A two-dimensional donor in a disc with a magnetic field: Temple and Lehmann bounds

In effective atomic units, H = ½(−i∇ + A)² − 1/r acts in the 2D continuum region r < 6, with ψ = 0 at r = 6. The vector potential A_φ = 0.05r describes a uniform field B = 0.1. States go as e^(imφ). Enclose E, the lowest level with m = 1. Levels are counted within that sector.

Bounds, including intermediate ones, are rounded outwards (lower ones down, upper ones up). Gaps and percentages come from the printed numbers.

If E < ρ ≤ E₂, the second level, then (H − E)(H − ρ) ≥ 0. That gives Temple's E ≥ ⟨H⟩ − variance/(ρ − ⟨H⟩) whenever ⟨H⟩ < ρ. Here ½(m/r + A_φ)² = 0.5/r² + 0.05 + 0.00125r². The terms 0.05 + 0.00125r² are at least 0.05. Removing the wall at r = 6 lowers every level, to the Coulomb level n = 1 + 3/2 = 5/2, so E₂ ≥ −1²/(2·2.5²) + 0.05 = −0.03000. A share 0.57 of the kinetic energy holds −1/r above its level n = 3/2, −(2/9)/0.57. The other 0.43 sees the empty cavity, whose second level exceeds 0.6835, so E₂ ≥ 0.43·0.6835 − (2/9)/0.57 + 0.05 ≥ −0.04596. The tangent 1/r ≤ (15/32)/r² + 8/15 turns the empty cavity's Bessel order 1 into 1/4. That function's second positive zero exceeds 5.906, so E₂ ≥ 5.906²/72 − 8/15 + 0.05 ≥ 0.001122. Rounding down, take ρ = 0.

Put r = 6x and write the radial function as r f(x). On 0 < x < 1,
  Hf = [−25x f″ − 75f′ − (300 − 90x − 81x³)f]/(1800x).
The measure is x³ dx, and f needs f(1) = 0. The first four basis functions are
  f₁ = 1 − x,  Hf₁ = −(1/8)/x + 13/60 − (1/20)x + (9/200)x² − (9/200)x³
  f₂ = x − x²,  Hf₂ = −(1/24)/x − 1/18 + (13/60)x − (1/20)x² + (9/200)x³ − (9/200)x⁴
  f₃ = x² − x³,  Hf₃ = −1/9 + (1/24)x + (13/60)x² − (1/20)x³ + (9/200)x⁴ − (9/200)x⁵
  f₄ = x³ − x⁴,  Hf₄ = −(5/24)x + (1/6)x² + (13/60)x³ − (1/20)x⁴ + (9/200)x⁵ − (9/200)x⁶
i, j | ⟨fᵢ, fⱼ⟩ | ⟨fᵢ, Hfⱼ⟩ | ⟨Hfᵢ, Hfⱼ⟩
1, 1 | 1/60 | −11/11200 | 72167/100800000
1, 2 | 1/105 | −1/25200 | 519577/831600000
2, 2 | 1/168 | 689/1512000 | 129377/184800000
1, 3 | 1/168 | 113/504000 | 138449/237600000
2, 3 | 1/252 | 329/594000 | 4944857/6486480000
3, 3 | 1/360 | 10319/16632000 | ≈9.03523868e-4
1, 4 | 1/252 | 401/1386000 | 176567/308880000
2, 4 | 1/360 | 559/1039500 | ≈8.10490358e-4
3, 4 | 1/495 | 8647/14414400 | ≈0.00100495458
4, 4 | 1/660 | 2837/4804800 | ≈0.00115124359

Alone, f₁ has ⟨H⟩ = −33/560 ≈ −0.0589 and variance 0.03948. Subtracting 0.03948/0.0589 ≈ 0.670 gives E ≥ −0.729.
The 2×2 secular equation 432000ε² − 127240ε − 22817 = 0 has roots −0.12568 and 0.42023 (rounded up), so E ≤ −0.12568. Lehmann's vector, which maximizes the Temple bound, is near
  f = 3f₁ − 2f₂ = 3 − 5x + 2x²,
  Hf = −(7/24)/x + 137/180 − (7/12)x + (47/200)x² − (9/40)x³ + (9/100)x⁴,
with ⟨H⟩ = −9889/90000 ≈ −0.10988 and variance 0.017265. Subtracting 0.017265/0.10988 ≈ 0.15713 gives E ≥ −0.268.
The 3×3 secular equation ε³ − 1.44909ε² + 0.151184ε + 0.0539690 ≈ 0 has roots −0.14266, 0.29077 and 1.3010 (rounded up), so E ≤ −0.14266. Lehmann's vector is near
  f = 6f₁ − 10f₂ + 5f₃ = 6 − 16x + 15x² − 5x³,
  Hf = −(1/3)/x + 13/10 − (271/120)x + (139/75)x² − (97/100)x³ + (27/40)x⁴ − (9/40)x⁵,
with ⟨H⟩ = −38089/273240 ≈ −0.1394 and variance 0.006435. Subtracting 0.006435/0.1394 ≈ 0.0462 gives E ≥ −0.1856.
The 4×4 secular equation ε⁴ − 3.89077ε³ + 3.26956ε² − 0.243570ε − 0.115917 ≈ 0 has roots −0.14469, 0.28923, 1.0137 and 2.7326 (rounded up), so E ≤ −0.14469. Lehmann's vector is near
  f = 11f₁ − 28f₂ + 28f₃ − 10f₄ = 11 − 39x + 56x² − 38x³ + 10x⁴,
  Hf = −(5/24)/x + 149/180 − (101/30)x + (1259/200)x² − (3193/600)x³ + (151/50)x⁴ − (171/100)x⁵ + (9/20)x⁶,
with ⟨H⟩ ≈ −0.144570 and variance 7.0740e-4. Subtracting 7.0740e-4/0.14457 ≈ 0.004893 gives E ≥ −0.14947.

More polynomials close the gap, which is given relative to Δ = E₂ − E ≈ 0.434:
functions | Ritz upper | Temple with Ritz's vector | Lehmann lower | gap/Δ | seconds
1 | −0.05 | −0.73 | −0.73 | 1.6 | 0.001
2 | −0.12 | −0.34 | −0.26 | 0.32 | 0.002
3 | −0.142 | −0.195 | −0.181 | 0.090 | 0.003
4 | −0.1446 | −0.1510 | −0.1493 | 0.011 | 0.005
6 | −0.1448238 | −0.1448405 | −0.1448333 | 2.2e-5 | 0.008
8 | −0.1448239650 | −0.1448239780 | −0.1448239711 | 1.4e-8 | 0.01

The lower bound that each floor gives, with four functions (the last is min Hψ/ψ for a polynomial with one node):
floor | ρ | Lehmann
free atom | −0.03 | −0.15045
shared kinetic energy | −0.04596 | −0.15140
inverse-square tangent | 0.001122 | −0.14920
local energy | 0.288 | −0.14512
At ρ = 0, raising the lower bound from −0.1493 to −0.1448239711 closes 95.2% of the 4-function gap.

Local-energy bounds on the lowest level at five values of m:
m | lower | upper
1 | −0.14483 | −0.14482
0 | −1.99954 | −1.99953
−1 | −0.24483 | −0.24482
−2 | −0.01952 | −0.01951
−3 | 0.16783 | 0.16784
So E lies above the lowest levels of m = 0 and −1, and below every level of m = −2 and −3.